Rearrangement and entropy for a lopsided well

(a) A particle on the line has H = −d²/dx² + v (ħ²/2m = 1), with v = |x|/2 for x < 0 and v = x for x > 0. Enclose its lowest energy E₀.
(b) As in (a), with v = 3x in place of x.

Bounds are rounded outwards (lower ones down, upper ones up), and the constant 1.018 is rounded down. Gaps and percentages come from the rounded numbers as printed.

(a) The set v < s has the length 2s + s = 3s, as it has for V = 2|x|/3. Symmetric decreasing rearrangement of ψ raises neither the kinetic nor the potential energy when v is replaced by V, so V's ground level is below E₀. By the first zero of Ai′, V's ground level exceeds 1.018·(2/3)^(2/3) > 0.7768.

The logarithmic Sobolev inequality and Gibbs's principle give βE₀ ≥ 1 + ln(√(πβ)/Z), where Z = ∫e^(−βv). Here Z = 3/β. At β = 2, the entropy bound is E₀ ≥ [1 + (3/2)ln(2) + ln((1/3)√π)]/2 > 0.7567.

Join exp(−x²/(2α²)) on the left to exp(−x²/(2δ²)) on the right. The joined Gaussian has the energy 1/(2αδ) + (α²/2 + δ²)/(√π·(α + δ)), and α = 5/3 and δ = 1 give E₀ ≤ 3/10 + 43/(48√π) < 0.8055.

So 0.7768 ≤ E₀ ≤ 0.8055, a gap of 3.6% of the zero-point energy. Numerically (uncertified) E₀ ≈ 0.78758. On the same scale the lower bounds 0.7768 and 0.7567 miss it by 1.4% and 3.9%, and the upper by 2.3%.

(b) The set v < s has the length 2s + s/3 = 7s/3, as it has for V = 6|x|/7. By the first zero of Ai′, V's ground level exceeds 1.018·(6/7)^(2/3) > 0.918.

Here Z = (7/3)/β. At β = 5/3, the entropy bound is E₀ ≥ [1 + (3/2)ln(5/3) + ln((3/7)√π)]/(5/3) > 0.894.

The joined Gaussian has the energy 1/(2αδ) + (α²/2 + 3δ²)/(√π·(α + δ)), and α = 2 and δ = 2/3 give E₀ ≤ 3/8 + 5/(4√π) < 1.081.

So 0.918 ≤ E₀ ≤ 1.081, a gap of 16% of the zero-point energy. Numerically (uncertified) E₀ ≈ 0.9886. On the same scale the lower bounds 0.918 and 0.894 miss it by 7.1% and 9.6%, and the upper by 9.3%.